Overlapping pair projectors on a graph of eight sites and eight bonds

Each site has d states, and Pᵢⱼ projects two sites on the pair state (i,j) = Σₖ|kk⟩/√d. Enclose the lowest eigenvalue E₀ of
  (a) H = −P₁₂ − P₁₃ − P₂₄ − P₃₅ − P₄₆ − P₅₆ − P₅₇ − P₆₈, with d = 3
  (b) H = −2P₁₂ − P₁₃ − 2P₂₄ − 2P₃₅ − 2P₄₆ − 2P₅₆ − P₅₇ − 2P₆₈, with d = 3
  (c) H = −2P₁₂ − 4P₁₃ − 4P₂₄ − 4P₃₅ − 4P₄₆ − 3P₅₆ − 2P₅₇ − 2P₆₈, with d = 3

Bounds, including intermediate ones, are rounded outwards (lower ones down, upper ones up). Percentages come from the rounded numbers as printed.

(a) Giving each term its own lowest eigenvalue, E₀ ≥ −8. Two projectors that share a site obey PP′P = P/d², so their ranges overlap by 1/d. Divide each bond's coupling into weights w for its two ends. Around one site, Σ wP is then at most the top eigenvalue of the Gram matrix with diagonal w and other entries √(ww′)/d. That matrix is diagonal plus rank one, so a number λ, no less than any w, is at least that eigenvalue if Σ w/(dλ − (d − 1)w) ≤ 1. Split −H into the left sides of
  (1/2)P₁₂ + (1/2)P₁₃ ≤ 2/3, as 0.5/1 + 0.5/1 = 1
  (1/2)P₁₂ + (1/2)P₂₄ ≤ 2/3, as 0.5/1 + 0.5/1 = 1
  (1/2)P₁₃ + (1/2)P₃₅ ≤ 2/3, as 0.5/1 + 0.5/1 = 1
  (1/2)P₂₄ + (1/2)P₄₆ ≤ 2/3, as 0.5/1 + 0.5/1 = 1
  (1/2)P₃₅ + (1/2)P₅₆ + P₅₇ ≤ 1.21, as 0.5/2.63 + 0.5/2.63 + 1/1.63 ≤ 0.9938
  (1/2)P₄₆ + (1/2)P₅₆ + P₆₈ ≤ 1.21, as 0.5/2.63 + 0.5/2.63 + 1/1.63 ≤ 0.9938
So E₀ ≥ −763/150 ≥ −5.0867.

For an upper bound, take 3a + b + c with a = (1,3)(2,4)(5,7)(6,8), b = (1,2)(3,4)(5,7)(6,8), c = (1,3)(2,4)(5,6)(7,8). Two such products, drawn together, form loops, and overlap by d^(loops − pairs). Pᵢⱼ multiplies that by 1 if i and j are an odd number of steps apart on a loop, by 1/d if an even number, and by 1/d² if on different loops. So
  ⟨a|H|a⟩ = −(4 + 4/9) = −40/9
  ⟨a|b⟩ = 1/3, ⟨a|H|b⟩ = −(1/3)(5 + 3/9) = −16/9
  ⟨a|c⟩ = 1/3, ⟨a|H|c⟩ = −(1/3)(5 + 3/9) = −16/9
  ⟨b|H|b⟩ = −(3 + 5/9) = −32/9
  ⟨b|c⟩ = 1/9, ⟨b|H|c⟩ = −(1/9)(6 + 2/9) = −56/81
  ⟨c|H|c⟩ = −(3 + 5/9) = −32/9
and ⟨H⟩ = [9·(−40/9) + 6·(−16/9) + 6·(−16/9) − 32/9 + 2·(−56/81) − 32/9]/[9 + 6·(1/3) + 6·(1/3) + 1 + 2·(1/9) + 1] = −5656/1233 ≤ −4.5871.

Hence −5.0867 ≤ E₀ ≤ −4.5871, a gap of 14% of the trial energy's depth below the spectrum's mean (at −8/9). Numerically (uncertified) E₀ ≈ −4.7765, so the lower bound has 62% of the slack.

(b) Term by term, E₀ ≥ −14. Split −H into the left sides of
  2P₁₂ + 2P₂₄ ≤ 8/3, as 2/4 + 2/4 = 1
  P₁₃ + P₃₅ ≤ 4/3, as 1/2 + 1/2 = 1
  P₃₅ + (1/2)P₅₆ + P₅₇ ≤ 1.46, as 1/2.38 + 0.5/3.38 + 1/2.38 ≤ 0.9883
  2P₄₆ + (3/2)P₅₆ + 2P₆₈ ≤ 3.09, as 2/5.27 + 1.5/6.27 + 2/5.27 ≤ 0.9983
So E₀ ≥ −8.55.

For an upper bound, take a + b + c with a = (1,2)(3,5)(4,6)(7,8), b = (1,2)(3,5)(4,7)(6,8), c = (1,7)(2,4)(3,5)(6,8). So
  ⟨a|H|a⟩ = −(6 + 8/9) = −62/9
  ⟨a|b⟩ = 1/3, ⟨a|H|b⟩ = −(1/3)(8 + 6/9) = −26/9
  ⟨a|c⟩ = 1/9, ⟨a|H|c⟩ = −(1/9)(10 + 4/9) = −94/81
  ⟨b|H|b⟩ = −(6 + 8/9) = −62/9
  ⟨b|c⟩ = 1/3, ⟨b|H|c⟩ = −(1/3)(8 + 6/9) = −26/9
  ⟨c|H|c⟩ = −(6 + 8/9) = −62/9
and ⟨H⟩ = [−62/9 + 2·(−26/9) + 2·(−94/81) − 62/9 + 2·(−26/9) − 62/9]/[1 + 2·(1/3) + 2·(1/9) + 1 + 2·(1/3) + 1] = −2798/369 ≤ −7.5826.

Hence −8.55 ≤ E₀ ≤ −7.5826, a gap of 16% of the trial energy's depth below the spectrum's mean (at −14/9). Numerically E₀ ≈ −8.1328, so the upper bound has 57% of the slack.

(c) Term by term, E₀ ≥ −25. Split −H into the left sides of
  P₁₂ + P₁₃ ≤ 4/3, as 1/2 + 1/2 = 1
  P₁₂ + P₂₄ ≤ 4/3, as 1/2 + 1/2 = 1
  3P₁₃ + (5/2)P₃₅ ≤ 3.7, as 3/5.1 + 2.5/6.1 ≤ 0.9981
  3P₂₄ + (5/2)P₄₆ ≤ 3.7, as 3/5.1 + 2.5/6.1 ≤ 0.9981
  (3/2)P₃₅ + (3/2)P₅₆ + 2P₅₇ ≤ 2.82, as 1.5/5.46 + 1.5/5.46 + 2/4.46 ≤ 0.9979
  (3/2)P₄₆ + (3/2)P₅₆ + 2P₆₈ ≤ 2.82, as 1.5/5.46 + 1.5/5.46 + 2/4.46 ≤ 0.9979
So E₀ ≥ −1178/75 ≥ −15.7067.

For an upper bound, take 2a + b + c with a = (1,3)(2,4)(5,7)(6,8), b = (1,3)(2,8)(4,6)(5,7), c = (1,7)(2,4)(3,5)(6,8). So
  ⟨a|H|a⟩ = −(12 + 13/9) = −121/9
  ⟨a|b⟩ = 1/3, ⟨a|H|b⟩ = −(1/3)(16 + 9/9) = −17/3
  ⟨a|c⟩ = 1/3, ⟨a|H|c⟩ = −(1/3)(16 + 9/9) = −17/3
  ⟨b|H|b⟩ = −(10 + 15/9) = −35/3
  ⟨b|c⟩ = 1/9, ⟨b|H|c⟩ = −(1/9)(20 + 5/9) = −185/81
  ⟨c|H|c⟩ = −(10 + 15/9) = −35/3
and ⟨H⟩ = [4·(−121/9) + 4·(−17/3) + 4·(−17/3) − 35/3 + 2·(−185/81) − 35/3]/[4 + 4·(1/3) + 4·(1/3) + 1 + 2·(1/9) + 1] = −643/45 ≤ −14.2888.

Hence −15.7067 ≤ E₀ ≤ −14.2888, a gap of 12% of the trial energy's depth below the spectrum's mean (at −25/9). Numerically E₀ ≈ −14.8693, so the lower bound has 59% of the slack.